Which of P, Q, G, T1 and T2 are needed: 10 electrons in 8 orbitals of dihydroxycarbene with its O1–C–O3–H5 dihedral at 120°

Dihydroxycarbene (CH₂O₂, SMILES O[C]O, with its heavy atoms numbered from the left), turned about its C–O3 bond so that the dihedral O1–C–O3–H5 is 120° (from 0°). Bond lengths in Å: O1–H4, O3–H5 0.99. We keep 10 electrons in 8 atom-centred combinations of RHF/cc-pVDZ orbitals, and freeze the other 14. They are 1 = sp(O1→H4), 2 = s(H4), 3 = sp(O3→H5), 4 = s(H5), 5 = sp(O1), 6 = p(O1), 7 = p(O3), 8 = p(C).

H = Σ h_pq E_pq + ½ Σ (pq|rs)(E_pq E_rs − δ_qr E_ps), where E_pq = a_p†a_q + b_p†b_q, and a and b annihilate up and down electrons. Our bounds are for this finite model, defined by these rounded integrals, with h_pq = h_qp, (pq|rs) = (qp|rs) = (rs|pq) and all others zero. Repulsion integrals under 4 were replaced by their mean field. All energies are in millihartree.
h11 = −5283, h22 = −3424, h33 = −4332, h44 = −2844, h55 = −4929, h66 = −4796, h77 = −3963, h88 = −3246, h12 = −393, h13 = 5, h14 = 1, h15 = −216, h16 = −1, h17 = −1, h18 = 1, h23 = −4, h24 = −13, h25 = −121, h26 = 2, h27 = −5, h28 = 8, h34 = −415, h35 = −10, h36 = −14, h37 = 5, h38 = 103, h45 = 6, h46 = −5, h47 = −15, h48 = 12, h56 = −3, h57 = 1, h58 = 14, h67 = 3, h68 = −78, h78 = 51
(11|11) = 1053, (11|22) = 541, (11|33) = 227, (11|44) = 176, (11|55) = 745, (11|66) = 788, (11|77) = 244, (11|88) = 339, (22|22) = 754, (22|33) = 212, (22|44) = 168, (22|55) = 396, (22|66) = 426, (22|77) = 229, (22|88) = 253, (33|33) = 1051, (33|44) = 544, (33|55) = 205, (33|66) = 225, (33|77) = 775, (33|88) = 357, (44|44) = 777, (44|55) = 164, (44|66) = 176, (44|77) = 422, (44|88) = 254, (55|55) = 894, (55|66) = 725, (55|77) = 218, (55|88) = 325, (66|66) = 796, (66|77) = 239, (66|88) = 357, (77|77) = 770, (77|88) = 366, (88|88) = 634
(12|12) = 21, (15|15) = 65, (16|16) = 73, (25|25) = 12, (26|26) = 7, (34|34) = 21, (37|37) = 72, (47|47) = 7, (56|56) = 84, (68|68) = 5, (78|78) = 5
(11|15) = 58, (11|27) = −5, (11|45) = 4, (11|47) = 5, (11|57) = 7, (11|68) = −15, (22|12) = 42, (22|15) = 29, (22|24) = −5, (22|25) = −40, (22|27) = −5, (22|37) = 5, (22|47) = 6, (33|15) = −9, (33|23) = 9, (33|25) = −5, (33|27) = −9, (33|34) = −4, (33|35) = −4, (33|38) = 12, (33|67) = −4, (33|68) = −8, (33|78) = 8, (44|15) = −5, (44|24) = −4, (44|34) = 41, (44|37) = −4, (44|47) = −10, (44|48) = 5, (44|68) = −4, (55|12) = −29, (55|15) = 23, (55|17) = 6, (55|25) = 33, (55|27) = −4, (55|45) = 4, (55|47) = 4, (55|57) = 9, (55|68) = −14, (66|12) = −15, (66|15) = 21, (66|25) = 16, (66|47) = 5, (66|57) = 4, (66|68) = −9, (77|15) = −9, (77|23) = 6, (77|25) = −6, (77|27) = −7, (77|34) = −16, (77|38) = 6, (77|68) = −8, (77|78) = 5, (88|15) = −22, (88|25) = 6, (88|35) = 4, (88|57) = −5, (88|68) = −6, (88|78) = 4
(12|15) = 5, (12|25) = −6, (15|25) = −10, (15|57) = 4, (15|68) = −5, (16|18) = −5, (16|26) = 5, (16|56) = 36, (16|58) = −5, (18|56) = −4, (26|56) = 8, (37|47) = 4, (37|78) = −6, (56|58) = −7

We want the energy E of the lowest singlet to within 0.4. In which order should the standard conditions be added, and which make others redundant? The variational 2-RDM (two-electron reduced density matrix) lower bound, or bootstrap, is a semidefinite program. Its unknowns are the one- and two-body moments (expectation values), and it minimizes ⟨H⟩ under conditions that the true state meets. The moments that it finds, the minimizer, need not be those of any state. They can be taken real, and averaged over spin rotations. They obey the sum rules ⟨N⟩ = 10, ⟨E_pq N⟩ = 10⟨E_pq⟩ and ⟨S²⟩ = 0, with ⟨b_p†a_q S₊⟩ = 0 since S₊ = Σ a_p†b_p annihilates a singlet. The usual conditions are ⟨O†O⟩ ≥ 0 for every O that removes two electrons (the P condition), adds two (Q) or moves one (G), and each splits into a singlet and a triplet block by the spin of O. We start with P alone. We leave aside doublet T2, which is by far the largest block. At each step we try several further conditions, and keep the cheapest that meets the target, or else the cheapest that gains at least two thirds as much as the best.

For orbital 1, say, α1 = a1†a1, β1 = b1†b1, α1′ = 1 − α1, n1 = E11, m1 = 2 − n1, q1 = n1 − 1, S1 is its spin, and z1 and s1 project on zero and single occupation. A configuration lists the number of electrons in each orbital. The upper bound comes from a trial state, here the lowest singlet eigenvector, at −26767.148. Its main configurations, with their weights rounded down, are 11112220 17.4%, 11202220 15.1%, 20112220 12.8%, 20202220 11.1%, 20112121 6.2%, 11112121 5.9%. Numbers are computed in floating point unless they are called proved. Proved bounds are rounded outwards. Unproved energies and gains can be off by 1 in their last digit, as we round them so that they add up. Working uses the printed numbers, an expectation value given without working uses the unrounded moments, and a 0 may be a small number rounded.

Step 1. P alone gives −40146.502, which leaves a gap of 13379.354. We show a few of the moments, rounded, in units of 10⁻³. We mostly pick ones that differ a lot from the trial state's, or that a test below depends on.
moment | meaning | trial state | minimizer
q3 | excess electrons in sp(O3→H5) | 351 | 3486
s3 | sp(O3→H5) singly occupied | 509 | 4486
q1m5 | excess electrons in sp(O1→H4) times holes in sp(O1) | 2 | 5997
q1q3 | excess electrons in sp(O1→H4) times excess electrons in sp(O3→H5) | 120 | 19016
S1·S3 | spin correlation of sp(O1→H4) and sp(O3→H5) | 0 | −2142
E15 | an electron from sp(O1) to sp(O1→H4) | −3 | 2264
E43 | an electron from sp(O3→H5) to s(H5) | 895 | 1499
Against the trial state, the minimizer changes the terms of H that move no electrons by −11878.11. Among the others, it saves most on moving an electron from sp(O1) to sp(O1→H4) (−1330.97), then an electron from sp(O3→H5) to s(H5) (−453.65).

To find the numbered tests, we scan thousands of simple inequalities at the minimizer, and pick a few that it breaks, favouring short ones with a large estimated gain.

(1) This tests a diagonal element of G on sp(O3→H5), with u = α3′.
⟨u†u⟩ = ⟨α3′⟩ = ⟨1 − α3⟩ = 1000 − 2243 = −1243, which is impossible. The trial state gives 324.

(2) X = β3 + α5′ − α1 takes integer values, so X(X − 1) ≥ 0.
⟨½X(X − 1)⟩ = ⟨α1 − α1β3 − α1α5′ + β3α5′⟩ = 1598 − 7138 − 1598 + (−1384) = −8522, which is impossible. The trial state gives 218.

Erdahl's T1 condition is ⟨O†O + OO†⟩ ≥ 0 for any sum O of products of three annihilators. The three-body terms cancel. T2 is like T1, but for products of a creator followed by two annihilators. Doublet or quartet limits O to that spin.
A condition's cost is its number of Lagrange multipliers: one for an equation or inequality, and r(r + 1)/2 for each spin block with r rows, which makes 6304 for P, Q and G. Its least eigenvalue is that of its matrix at the current minimizer, in the moments' units, with a row for each distinct product of operators. Its gain is the rise in the bound when we add it and solve again.
condition | cost | least eigenvalue | gain
singlet Q | 666 | −4000 | 9549.441
triplet Q | 406 | −1500 | 9386.950
singlet G | 2080 | −19998 | 13341.070
triplet G | 2080 | −9999 | 10842.408
doublet T1 | 14196 | −4000 | 11561.724
quartet T1 | 1596 | −1500 | 8047.277
quartet T2 | 25200 | −9999 | 13124.109
We keep triplet Q, and the gap falls to 3992.404.

Step 2.
moment | meaning | trial state | minimizer
s3 | sp(O3→H5) singly occupied | 509 | 1617
q3q4 | excess electrons in sp(O3→H5) times excess electrons in s(H5) | −478 | −969
S1·S3 | spin correlation of sp(O1→H4) and sp(O3→H5) | 0 | −1217
S5·S7 | spin correlation of sp(O1) and p(O3) | 0 | −1667
E15 | an electron from sp(O1) to sp(O1→H4) | −3 | 59

(3) X = α3 + β3 + α4 − 1 takes integer values, so X(X − 1) ≥ 0.
⟨½X(X − 1)⟩ = ⟨1 − α3 − β3 − α4 + α3β3 + α3α4 + β3α4⟩ = 1000 − 809 − 809 − 208 + 0 + 21 + 11 = −794, which is impossible. The trial state gives 6.3.

(4) This tests the amplitude for moving an electron from sp(O3→H5) to s(H5) with the T1 operators u = a3b3a4 and v = a3a4b4, writing (u,v) for ⟨u†v + vu†⟩.
(u,u) = ⟨α3β3α4 + α3′β3′α4′⟩ = ⟨1 − α3 − β3 − α4 + α3β3 + α3α4 + β3α4⟩ = 1000 − 809 − 809 − 208 + 0 + 21 + 11 = −794, which is already impossible
(v,v) = ⟨α3α4β4 + α3′α4′β4′⟩ = ⟨1 − α3 − α4 − β4 + α3α4 + α3β4 + α4β4⟩ = 1000 − 809 − 208 − 208 + 21 + 11 + 0 = −193, which is already impossible
(u,v) = ⟨b4†b3 − b4†b3α3 − b4†b3α4⟩ = 382 − 0 − 0 = 382
For O = 2u − v, (O,O) = 4(−794) + (−193) − 4(382) = −4897, which is impossible. The trial state gives 11.6.

condition | cost | least eigenvalue | gain
singlet Q | 666 | −1000 | 3771.203
singlet G | 2080 | −2892 | 3968.543
triplet G | 2080 | −2015 | 2863.833
doublet T1 | 14196 | −998 | 3688.170
quartet T1 | 1596 | −6.6 | 2.662
quartet T2 | 25200 | −2143 | 3924.781
The last addition has cut the gain of quartet T1 from 8047.277 to 2.662. We keep singlet Q, and the gap falls to 221.201.

Step 3.
moment | meaning | trial state | minimizer
s2 | s(H4) singly occupied | 515 | 718
m6m7 | holes in p(O1) times holes in p(O3) | 9 | 2050
q2n8 | excess electrons in s(H4) times electrons in p(C) | −142 | 2084
q4m7 | excess electrons in s(H5) times holes in p(O3) | −26 | 659
E15 | an electron from sp(O1) to sp(O1→H4) | −3 | 245

(5) This tests a diagonal element of T2 on s(H4) and p(C), with u = b8†a2b2.
(u,u) = ⟨α2β2β8′ + α2′β2′β8⟩ = ⟨β8 + α2β2 − α2β8 − β2β8⟩ = 563 + 197 − 920 − 684 = −844, which is impossible. The trial state gives 144.

(6) An odd number of electrons in sp(O3→H5), s(H5), p(O1) and p(O3) leaves a net spin. With Y = q3 + q4 + m6 − m7 − 1 and T = S3 + S4 + S6 + S7, Y + 2Tz is odd, so its square is at least 1, and averaging over rotations gives 3Y² + 4T² ≥ 3.
⟨Y²⟩ = ⟨3 − 2 q3 − 2 q4 − m6 + 3 m7 − s3 − s4 + 2 z6 + 2 z7 + 2 q3q4 + 2 q3m6 − 2 q3m7 + 2 q4m6 − 2 q4m7 − 2 m6m7⟩ = −5444
⟨T²⟩ = ⟨¾ s3 + ¾ s4 + ¾ s6 + ¾ s7 + 2 S3·S4 + 2 S3·S6 + 2 S3·S7 + 2 S4·S6 + 2 S4·S7 + 2 S6·S7⟩ = 904
⟨3Y² + 4T² − 3⟩ = 3(−5444) + 4(904) − 3000 = −15716, which is impossible. The trial state gives 889.

condition | cost | least eigenvalue | gain
singlet G | 2080 | −1415 | 212.997
triplet G | 2080 | −577 | 84.527
doublet T1 | 14196 | −391 | 208.289
quartet T1 | 1596 | −360 | 164.858
quartet T2 | 25200 | −769 | 211.070
The last addition has raised the gain of quartet T1 from 2.662 to 164.858. We keep quartet T1, and the gap falls to 56.343.

Step 4.
moment | meaning | trial state | minimizer
n8 | electrons in p(C) | 355 | 484
q1m6 | excess electrons in sp(O1→H4) times holes in p(O1) | 122 | 299
S6·S8 | spin correlation of p(O1) and p(C) | −187 | −259
E86 | an electron from p(O1) to p(C) | 654 | 692
E21m1 | an electron from sp(O1→H4) to s(H4), times holes in sp(O1→H4) | 267 | 236
Against the trial state, the minimizer changes the terms of H that move no electrons by −46.01. Among the others, it saves most on moving an electron from p(O1) to p(C) (−14.69), then an electron from p(O3) to p(C) (−6.16).

(7) This tests the amplitude for moving an electron from sp(O1→H4) to s(H4) with the T2 operators u = b2†a1b6, v = b1†a1b6 and w = b1†a2b6.
(u,u) = ⟨α1β2′β6 + α1′β2β6′⟩ = ⟨α1 − α1β2 − α1β6′ + β2β6′⟩ = 666 − 293 − 167 + 24 = 230
(v,v) = ⟨α1β1′β6 + α1′β1β6′⟩ = ⟨α1 − α1β1 − α1β6′ + β1β6′⟩ = 666 − 382 − 167 + 167 = 284
(w,w) = ⟨β1′α2β6 + β1α2′β6′⟩ = ⟨α2 − β1α2 + β1β6′ − α2β6′⟩ = 344 − 293 + 167 − 28 = 190
(u,v) = ⟨−b2†b1α1 + b2†b1β6′⟩ = −328 + 53 = −275
(u,w) = ⟨−a2†b2†b1a1⟩ = −135
(v,w) = ⟨a2†a1 − a2†a1β1 − a2†a1β6′⟩ = 445 − 328 − 53 = 64
For O = 5u + 4v + 2w, (O,O) = 25(230) + 16(284) + 4(190) + 40(−275) + 20(−135) + 16(64) = −1622, which is impossible. The trial state gives 723.

(8) This tests the amplitude for moving an electron from sp(O1→H4) to s(H4) with the T1 operators u = a1b1a6, v = a1b2a6 and w = a2b2a8.
(u,u) = ⟨α1β1α6 + α1′β1′α6′⟩ = ⟨α6′ + α1β1 − α1α6′ − β1α6′⟩ = 185 + 382 − 167 − 167 = 233
(v,v) = ⟨α1β2α6 + α1′β2′α6′⟩ = ⟨α6′ + α1β2 − α1α6′ − β2α6′⟩ = 185 + 293 − 167 − 28 = 283
(w,w) = ⟨α2β2α8 + α2′β2′α8′⟩ = ⟨1 − α2 − β2 − α8 + α2β2 + α2α8 + β2α8⟩ = 1000 − 344 − 344 − 242 + 58 + 54 + 64 = 246
(u,v) = ⟨b2†b1α1 − b2†b1α6′⟩ = 328 − 53 = 275
(u,w) = 0
(v,w) = ⟨a2†a8†a6a1⟩ = 91
For O = 3u − 3v + w, (O,O) = 9(233) + 9(283) + 246 − 18(275) + 6(0) − 6(91) = −606, which is impossible. The trial state gives 290.

condition | cost | least eigenvalue | gain
singlet G | 2080 | −154 | 51.532
triplet G | 2080 | −14 | 6.870
doublet T1 | 14196 | −61 | 43.534
quartet T2 | 25200 | −66 | 47.109
We keep singlet G, and the gap falls to 4.811.

Step 5. The unit is now 10⁻⁴.
moment | meaning | trial state | minimizer
S1·S2 | spin correlation of sp(O1→H4) and s(H4) | −3832 | −3875
S3·S6 | spin correlation of sp(O3→H5) and p(O1) | −1 | 93
S4·S8 | spin correlation of s(H5) and p(C) | −22 | 81
S6·S8 | spin correlation of p(O1) and p(C) | −1869 | −2013
E83 | an electron from sp(O3→H5) to p(C) | −2025 | −2080

(9) This tests the amplitude for moving an electron from p(O1) to p(C) with the G operators u = b6†a8, v = b8†a8 and w = b6†a7.
⟨u†u⟩ = ⟨β6′α8⟩ = 75
⟨v†v⟩ = ⟨α8β8′⟩ = ⟨α8 − α8β8⟩ = 1847 − 135 = 1712
⟨w†w⟩ = ⟨β6′α7⟩ = ⟨β6′ − β6′α7′⟩ = 1423 − 50 = 1373
⟨u†v⟩ = ⟨−b8†b6α8⟩ = −381
⟨u†w⟩ = ⟨a8†a7β6′⟩ = −201
⟨v†w⟩ = ⟨−a7†b8†b6a8⟩ = 529
For O = 15u + 3v + w, ⟨O†O⟩ = 225(75) + 9(1712) + 1373 + 90(−381) + 30(−201) + 6(529) = −3490, which is impossible. The trial state gives 1886.

(10) This tests the amplitude for moving an electron from p(O3) to s(H4) with the T2 operators u = b1†a1a2, v = b1†a1a7 and w = b6†a2a6.
(u,u) = ⟨α1β1′α2 + α1′β1α2′⟩ = ⟨β1 − α1β1 + α1α2 − β1α2⟩ = 6726 − 4145 + 41 − 2625 = −3, which is already impossible
(v,v) = ⟨α1β1′α7 + α1′β1α7′⟩ = ⟨α1 − α1β1 − α1α7′ + β1α7′⟩ = 6726 − 4145 − 200 + 189 = 2570
(w,w) = ⟨α2α6β6′ + α2′α6′β6⟩ = ⟨α6′ − α2α6′ + α2β6′ − α6′β6′⟩ = 1423 − 460 + 394 − 51 = 1306
(u,v) = ⟨a2†a7α1 − a2†a7β1⟩ = 428 − 293 = 135
(u,w) = ⟨a1†b6†b1a6⟩ = −87
(v,w) = 0
For O = 16u − v + w, (O,O) = 256(−3) + 2570 + 1306 − 32(135) + 32(−87) − 2(0) = −3996, which is impossible. The trial state gives 2394.

condition | cost | least eigenvalue | gain
triplet G | 2080 | −89 | 1.952
doublet T1 | 14196 | −59 | 3.107
quartet T2 | 25200 | −94 | 3.719
We keep doublet T1, and the gap falls to 1.704.

We stop here, at our limit of five steps.

The bound falls short of the target.

T2′ extends T2 by letting each of its two squares add its own single annihilators, on any of the same orbitals, to O.
We are left with singlet P, triplet P, triplet Q, singlet Q, quartet T1, singlet G and doublet T1, which cost 20016 and leave 1.704. For comparison, P, Q and G leave 3.262, and all nine blocks leave 0.844. Adding all of T2′ to those, at a cost of 164856, would leave 0.038.

For the conditions that we kept, the Lagrange multipliers write H as a constant plus terms with nonnegative expectation values (a sum-of-squares certificate, too long to print). Rounding them and the trial state, checking in exact arithmetic and rounding the result outwards proves −26768.853 ≤ E ≤ −26767.148.
Evaluating the certificate in the trial state shows where the remaining gap is, rounded so as to add up: 0.027 in singlet P, 0.105 in triplet Q, 0.203 in singlet Q, 0.068 in quartet T1, 0.356 in singlet G and 0.945 in doublet T1. The other condition has under 0.001.